The spectral gap from a supersymmetric partner

(a) On the line let W = −3e^(−2x) − (1/2)e^(−x) + 4 and H₋ = −d²/dx² + W² − W′. Its gap Δ is the slowest relaxation rate of the diffusion dX = −2W(X)dt + √2·dB. Bound Δ.
(b) As in (a), with W = −3e^(−2x) − e^(−x) + 4.
(c) As in (a), with W = −3e^(−2x) − 2e^(−x) + 4.

Bounds are rounded outwards (lower ones down, upper ones up). Percentages come from the rounded numbers as printed.

(a) With Q = d/dx + W, H₋ = Q†Q annihilates the normalizable exp(−∫W). QQ† has the same spectrum without that zero, so Δ is the lowest level of H = QQ† = −d²/dx² + V, with V = W² + W′. Put y = e^(−x) > 0, so that y′ = −y and V = 9y⁴ + 3y³ − 71y²/4 − 7y/2 + 16.

The Bakry–Émery bound Δ ≥ inf 2W′ says nothing, as 2W′ = 12y² + y gets down to 0.

For real w(x), integrating ‖ψ′ + wψ‖² by parts gives H = A†A + U, with A = d/dx + w and U = V + w′ − w². As A†A ≥ 0, Δ ≥ inf U, and a number lies under U if the difference can be written with no negative term.

With w = ay², U = (9 − a²)y⁴ + 3y³ − (2a + 71/4)y² − 7y/2 + 16, and inf U is largest near a = −1.16. For w = −y²,
  w′ = 2y² and w² = y⁴
  U = 8y⁴ + 3y³ − 63y²/4 − 7y/2 + 16
  U − 7 = 8y⁴ + 3y³ − 63y²/4 − 7y/2 + 9 = (y − 1)²(8y² + 19y + 9/4) + 12(y − 3/4)² ≥ 0
so Δ ≥ 7.

With w = by² + a, U = (9 − b²)y⁴ + 3y³ − (2ab + 2b + 71/4)y² − 7y/2 + 16 − a², and inf U is largest near a = 1.76 and b = −3.00. For w = 5/3 − 3y²,
  w′ = 6y² and w² = 9y⁴ − 10y² + 25/9
  U = 3y³ − 7y²/4 − 7y/2 + 119/9
  U − 173/16 = 3y³ − 7y²/4 − 7y/2 + 347/144 = (y − 5/6)²(3y + 11/4) + (1/2)(y − 1)² ≥ 0
so Δ ≥ 173/16 > 10.81.

No orthogonality is needed for an upper bound on the partner. Take ψ = φ = y^(9/2) e^(−6y), so that ψ′/φ = 6y − 9/2. Averaging over the normalized φ², ⟨yⁿ⁺¹⟩/⟨yⁿ⟩ = (n + 9)/12, so ⟨y⟩ = 3/4, ⟨y²⟩ = 5/8, ⟨y³⟩ = 55/96 and ⟨y⁴⟩ = 55/96. Then
  kinetic = ⟨36y² − 54y + 81/4⟩ = 45/2 − 81/2 + 81/4 = 9/4
  potential = ⟨9y⁴ + 3y³ − 71y²/4 − 7y/2 + 16⟩ = 165/32 + 55/32 − 355/32 − 21/8 + 16 = 293/32
and Δ ≤ 9/4 + 293/32 = 365/32 < 11.41.

So 10.81 ≤ Δ ≤ 11.41, a gap of 5.3% of Δ itself. Numerically (uncertified) Δ ≈ 11.295. On the same scale the lower bounds 7.00 and 10.81 miss it by 38% and 4.3%, and the upper by 1.0%.

(b) Put y = e^(−x) > 0, so that y′ = −y and V = 9y⁴ + 6y³ − 17y² − 7y + 16.

The Bakry–Émery bound Δ ≥ inf 2W′ says nothing, as 2W′ = 12y² + 2y gets down to 0.

With w = ay², U = (9 − a²)y⁴ + 6y³ − (2a + 17)y² − 7y + 16, and inf U is largest near a = −1.35. For w = −y²,
  w′ = 2y² and w² = y⁴
  U = 8y⁴ + 6y³ − 15y² − 7y + 16
  U − 7 = 8y⁴ + 6y³ − 15y² − 7y + 9 = (y − 7/8)²(8y² + 20y + 141/34) + (1323/136)(y − 65/84)² ≥ 0
so Δ ≥ 7.

With w = by² + a, U = (9 − b²)y⁴ + 6y³ − (2ab + 2b + 17)y² − 7y + 16 − a², and inf U is largest near a = 1.56 and b = −3.00. For w = 3/2 − 3y²,
  w′ = 6y² and w² = 9y⁴ − 9y² + 9/4
  U = 6y³ − 2y² − 7y + 55/4
  U − 79/8 = 6y³ − 2y² − 7y + 31/8 = (y − 3/4)²(6y + 55/8) + (1/8)(y − 1/4)² ≥ 0
so Δ ≥ 79/8 = 9.875.

Take ψ = φ = y⁴ e^(−6y), so that ψ′/φ = 6y − 4. Averaging over the normalized φ², ⟨yⁿ⁺¹⟩/⟨yⁿ⟩ = (n + 8)/12, so ⟨y⟩ = 2/3, ⟨y²⟩ = 1/2, ⟨y³⟩ = 5/12 and ⟨y⁴⟩ = 55/144. Then
  kinetic = ⟨36y² − 48y + 16⟩ = 18 − 32 + 16 = 2
  potential = ⟨9y⁴ + 6y³ − 17y² − 7y + 16⟩ = 55/16 + 5/2 − 17/2 − 14/3 + 16 = 421/48
and Δ ≤ 2 + 421/48 = 517/48 < 10.771.

So 9.875 ≤ Δ ≤ 10.771, a gap of 8.4% of Δ itself. Numerically (uncertified) Δ ≈ 10.7007. On the same scale the lower bounds 7.000 and 9.875 miss it by 35% and 7.7%, and the upper by 0.66%.

(c) Put y = e^(−x) > 0, so that y′ = −y and V = 9y⁴ + 12y³ − 14y² − 14y + 16.

The Bakry–Émery bound Δ ≥ inf 2W′ says nothing, as 2W′ = 12y² + 4y gets down to 0.

With w = ay², U = (9 − a²)y⁴ + 12y³ − (2a + 14)y² − 14y + 16, and inf U is largest near a = −1.80. For w = −2y²,
  w′ = 4y² and w² = 4y⁴
  U = 5y⁴ + 12y³ − 10y² − 14y + 16
  U − 13/2 = 5y⁴ + 12y³ − 10y² − 14y + 19/2 = (y − 3/4)²(5y² + 39y/2 + 243/16) + (5/4)(y − 7/8)² ≥ 0
so Δ ≥ 13/2 = 6.5.

With w = by + a, U = 9y⁴ + 12y³ − (b² + 14)y² − (2ab + b + 14)y + 16 − a², and inf U is largest near a = 2.74 and b = −4.34. For w = 8/3 − 13y/3,
  w′ = 13y/3 and w² = 169y²/9 − 208y/9 + 64/9
  U = 9y⁴ + 12y³ − 295y²/9 + 121y/9 + 80/9
  U − 67/8 = 9y⁴ + 12y³ − 295y²/9 + 121y/9 + 37/72 = y(y − 3/4)²(9y + 51/2) + (1813/4608)(y − 8/7)² + 25y²/1536 ≥ 0
so Δ ≥ 67/8 > 8.37.

Take ψ = φ = y^(7/2) e^(−6y), so that ψ′/φ = 6y − 7/2. Averaging over the normalized φ², ⟨yⁿ⁺¹⟩/⟨yⁿ⟩ = (n + 7)/12, so ⟨y⟩ = 7/12, ⟨y²⟩ = 7/18, ⟨y³⟩ = 7/24 and ⟨y⁴⟩ = 35/144. Then
  kinetic = ⟨36y² − 42y + 49/4⟩ = 14 − 49/2 + 49/4 = 7/4
  potential = ⟨9y⁴ + 12y³ − 14y² − 14y + 16⟩ = 35/16 + 7/2 − 49/9 − 49/6 + 16 = 1163/144
and Δ ≤ 7/4 + 1163/144 = 1415/144 < 9.83.

So 8.37 ≤ Δ ≤ 9.83, a gap of 15% of Δ itself. Numerically (uncertified) Δ ≈ 9.778. On the same scale the lower bounds 6.50 and 8.37 miss it by 34% and 14%, and the upper by 0.53%.